Building Bazley's bound for ¹A₁, ³B₂ and ¹B₂ in He₂H³⁺ (isosceles triangle with apex angle 120°, R = 0.8 bohr)

Two electrons move in the continuum around fixed nuclei: He(1) and He(2) are each a distance R from H, at an angle of 120°, where R = 0.8. In atomic units Ĥ = h₁ + h₂ + 1/r₁₂, with h = −∇²/2 − 2/r_He(1) − 1/r_H − 2/r_He(2). Energies omit the nuclear repulsion, 2·2/0.8 + 4/1.3856 ≈ 7.887. The point group is C2v, with He(1) at (0, 0.69, −0.08), H at (0, 0, 0.32) and He(2) at (0, −0.69, −0.08). In each of the sectors ¹A₁ (totally symmetric), ³B₂ (transforming like y) and ¹B₂, the levels are E₀ ≤ E₁ ≤ …, with each multiplet counted once. Which configurations carry the lower bound on E₀?

Bounds are rounded outwards (lower ones down, upper ones up). Gaps and percentages come from the printed numbers.

The states of h below −0.66 are counted by the eigenvalues above 1 of its Birman–Schwinger kernel. Expanding that in 1950 Sturmians, with a bound on the rest, shows that eigenvalue number 30 is at most 0.958, so there are only 29: 12×a₁ + 7×b₂ + 7×b₁ + 3×a₂. Gaussian orbitals |i⟩ approximate those, and 3×a₁ + a₂ + 2×b₂ + b₁ more, marked °, allow for correlation. Bounds on their residuals prove h ≥ Σ eᵢ|i⟩⟨i| − 0.66(1 − P), where P projects on all 36. These are the main ones used below, with their radius about the centre of charge, their mean inverse distance from each kind of centre (which shows where they sit) and their e:

orbital | √⟨r²⟩ | ⟨1/r_He(1)⟩ | ⟨1/r_H⟩ | e
1a₁ | 0.813 | 1.47 | 1.63 | −5.248
1b₂ | 1.05 | 1.55 | 1.09 | −3.843
2a₁ | 1.38 | 0.84 | 1.06 | −2.494
3a₁ | 2.0 | 0.64 | 0.74 | −1.945
4a₁ | 1.9 | 0.76 | 0.68 | −1.634
2b₂ | 2.5 | 0.57 | 0.51 | −1.485
3b₂ | 2.3 | 0.57 | 0.55 | −1.427
7a₁ | 4.0 | 0.35 | 0.39 | −1.002
8a₁ | 4.0 | 0.39 | 0.36 | −0.879
4b₂ | 4.5 | 0.32 | 0.30 | −0.811
13a₁° | 2.4 | 0.87 | 1.23 | −0.452
14a₁° | 2.2 | 1.52 | 0.95 | −0.215
9b₂° | 2.4 | 1.30 | 0.91 | −0.064

Without repulsion a configuration has its bare energy, the sum of its e. A state with an electron outside P is only known to lie above −5.248 − 0.66 = −5.908, a ceiling on every bound from these orbitals. Bazley's projection restores part of the repulsion: by Cauchy–Schwarz, 1/r₁₂ is at least the operator that is (Q r₁₂ Q)⁻¹ on a set Q of configurations and 0 elsewhere, so that replacement lowers every level. A bound is set either by an eigenvalue of the matrix inside Q or by something left outside. Q starts from the lowest configuration. Each later step adds the lowest one outside if that holds the bound down, and otherwise the one that gains most at that step. The first few give a certificate: with their bare energies D on a diagonal and a rounded matrix M ≥ Q r₁₂ Q, completing squares in D + M⁻¹ − x leaves as many negative ones as there are eigenvalues below x. That is done with the exact M⁻¹ and shown rounded, without terms under 0.0005, and rounding M and x can leave it a little below the table's row for the same configurations. The conclusions use each table's last row, and not these short certificates.

¹A₁ has 15·16/2 (a₁⊗a₁) + 9·10/2 (b₂⊗b₂) + 8·9/2 (b₁⊗b₁) + 4·5/2 (a₂⊗a₂) = 211 configurations. From above, 256 correlated Gaussians give −9.3386, which leaves 1.1574 to recover from bare (1a₁)².

added to Q | its bare energy | bound set by | E₀ ≥ | recovered
(1a₁)² | −5.248 − 5.248 = −10.496 | Q's matrix | −9.541 | 82.5%
(1b₂)² | −3.843 − 3.843 = −7.686 | Q's matrix | −9.505 | 85.6%
1a₁ 3a₁ | −5.248 − 1.945 = −7.193 | Q's matrix | −9.481 | 87.7%
1a₁ 13a₁° | −5.248 − 0.452 = −5.700 | Q's matrix | −9.467 | 88.9%
1a₁ 7a₁ | −5.248 − 1.002 = −6.250 | Q's matrix | −9.451 | 90.3%
(2a₁)² | −2.494 − 2.494 = −4.988 | Q's matrix | −9.447 | 90.6%
1b₂ 9b₂° | −3.843 − 0.064 = −3.907 | Q's matrix | −9.444 | 90.9%
all 211 |  | Q's matrix | −9.394 | 95.2%

For the first three, with x = −9.482:

rows of M | rows of M⁻¹, to four decimals | diagonal of D + M⁻¹ − x
1.048  −0.270  −0.266 | 1.0347  0.1943  0.1198 | 0.0207
−0.270  1.330  0.175 | 0.1943  0.7971  −0.0436 | 2.5931
−0.266  0.175  2.013 | 0.1198  −0.0436  0.5164 | 2.8054

The quadratic form is about 2.805(v₃ + 0.043v₁ − 0.016v₂)² + 2.592(v₂ + 0.076v₁)² + 0.0007v₁². Outside Q nothing is below 1a₁ 2a₁ at −7.742, so E₀ ≥ −9.482, against the table's −9.481.

³B₂ has 15·9 (a₁⊗b₂) + 8·4 (b₁⊗a₂) = 167 configurations. From above, 256 correlated Gaussians give −8.3384, which leaves 0.7526 to recover from bare 1a₁ 1b₂.

added to Q | its bare energy | bound set by | E₀ ≥ | recovered
1a₁ 1b₂ | −5.248 − 3.843 = −9.091 | Q's matrix | −8.416 | 89.7%
1b₂ 3a₁ | −3.843 − 1.945 = −5.788 | Q's matrix | −8.402 | 91.5%
1b₂ 13a₁° | −3.843 − 0.452 = −4.295 | Q's matrix | −8.396 | 92.3%
1b₂ 7a₁ | −3.843 − 1.002 = −4.845 | Q's matrix | −8.389 | 93.3%
1a₁ 2b₂ | −5.248 − 1.485 = −6.733 | Q's matrix | −8.384 | 93.9%
1b₂ 4a₁ | −3.843 − 1.634 = −5.477 | Q's matrix | −8.379 | 94.6%
1a₁ 9b₂° | −5.248 − 0.064 = −5.312 | Q's matrix | −8.375 | 95.1%
all 167 |  | Q's matrix | −8.353 | 98.1%

For the first three, with x = −8.397:

rows of M | rows of M⁻¹, to four decimals | diagonal of D + M⁻¹ − x
1.482  −0.285  −0.141 | 0.6991  0.0977  0.0578 | 0.0051
−0.285  2.204  −0.279 | 0.0977  0.4749  0.0672 | 3.0839
−0.141  −0.279  2.177 | 0.0578  0.0672  0.4717 | 4.5737

The quadratic form is about 4.574(v₃ + 0.013v₁ + 0.015v₂)² + 3.083(v₂ + 0.031v₁)² + 0.0013v₁². Outside Q nothing is below 1a₁ 2b₂ at −6.733, so E₀ ≥ −8.397, against the table's −8.396.

¹B₂ has 15·9 (a₁⊗b₂) + 8·4 (b₁⊗a₂) = 167 configurations. From above, 256 correlated Gaussians give −7.7845, which leaves 1.3065 to recover from bare 1a₁ 1b₂.

added to Q | its bare energy | bound set by | E₀ ≥ | recovered
1a₁ 1b₂ | −5.248 − 3.843 = −9.091 | Q's matrix | −8.029 | 81.3%
1a₁ 2b₂ | −5.248 − 1.485 = −6.733 | Q's matrix | −8.010 | 82.7%
1a₁ 9b₂° | −5.248 − 0.064 = −5.312 | Q's matrix | −7.989 | 84.3%
1b₂ 4a₁ | −3.843 − 1.634 = −5.477 | Q's matrix | −7.974 | 85.5%
1b₂ 14a₁° | −3.843 − 0.215 = −4.058 | Q's matrix | −7.960 | 86.6%
1b₂ 8a₁ | −3.843 − 0.879 = −4.722 | Q's matrix | −7.947 | 87.6%
1a₁ 4b₂ | −5.248 − 0.811 = −6.059 | Q's matrix | −7.936 | 88.4%
all 167 |  | Q's matrix | −7.877 | 92.9%

For the first three, with x = −7.99:

rows of M | rows of M⁻¹, to four decimals | diagonal of D + M⁻¹ − x
0.942  −0.235  −0.176 | 1.1152  0.1231  0.1224 | 0.0142
−0.235  2.488  −0.362 | 0.1231  0.4266  0.0895 | 1.6836
−0.176  −0.362  1.968 | 0.1224  0.0895  0.5355 | 3.2135

The quadratic form is about 3.214(v₃ + 0.038v₁ + 0.028v₂)² + 1.681(v₂ + 0.071v₁)² + 0.0010v₁². Outside Q nothing is below 1a₁ 3b₂ at −6.675, so E₀ ≥ −7.99, against the table's −7.989.

Taking out of the full Q every configuration with an orbital of one symmetry lowers the bounds by:

orbitals | ¹A₁ | ³B₂ | ¹B₂
a₁ | 1.102 (to bare (1a₁)²) | 0.738 (to bare 1a₁ 1b₂) | 1.214 (to bare 1a₁ 1b₂)
b₂ | 0.052 | 0.738 (to bare 1a₁ 1b₂) | 1.214 (to bare 1a₁ 1b₂)
b₁ | 0.013 | 0.002 | 0.014
a₂ | 0.001 | 0.002 | 0.014

The full bounds took 45 s. In the vector that attains each (uncertified), the slack comes from the projected repulsion and from replacing h by e. Those two parts reach from the unrounded bound up to that vector's own true energy, and so need not add up to the gap to the Gaussians' upper bound. That gap is also given relative to the ionization energy (the ion's ground energy, from a separate trial function, less this level's upper bound: −5.245 + 9.338 = 4.093 for ¹A₁, −5.245 + 8.338 = 3.093 for ³B₂, −5.245 + 7.784 = 2.539 for ¹B₂).

sector | leading weights | true − projected repulsion | ⟨h₁ + h₂⟩ − bare | gap
¹A₁ | (1a₁)² 0.982, (1b₂)² 0.0093, 1a₁ 3a₁ 0.0049 | 1.0973 − 1.0423 = 0.0550 | 0.0076 | 0.0554 (1.4%)
³B₂ | 1a₁ 1b₂ 0.995, 1b₂ 3a₁ 0.0014, 1a₁ 2b₂ 0.0011 | 0.7314 − 0.7224 = 0.0090 | 0.0058 | 0.0146 (0.47%)
¹B₂ | 1a₁ 1b₂ 0.977, 1a₁ 2b₂ 0.010, 1a₁ 9b₂° 0.0031 | 1.2400 − 1.1440 = 0.0960 | 0.0127 | 0.0925 (3.6%)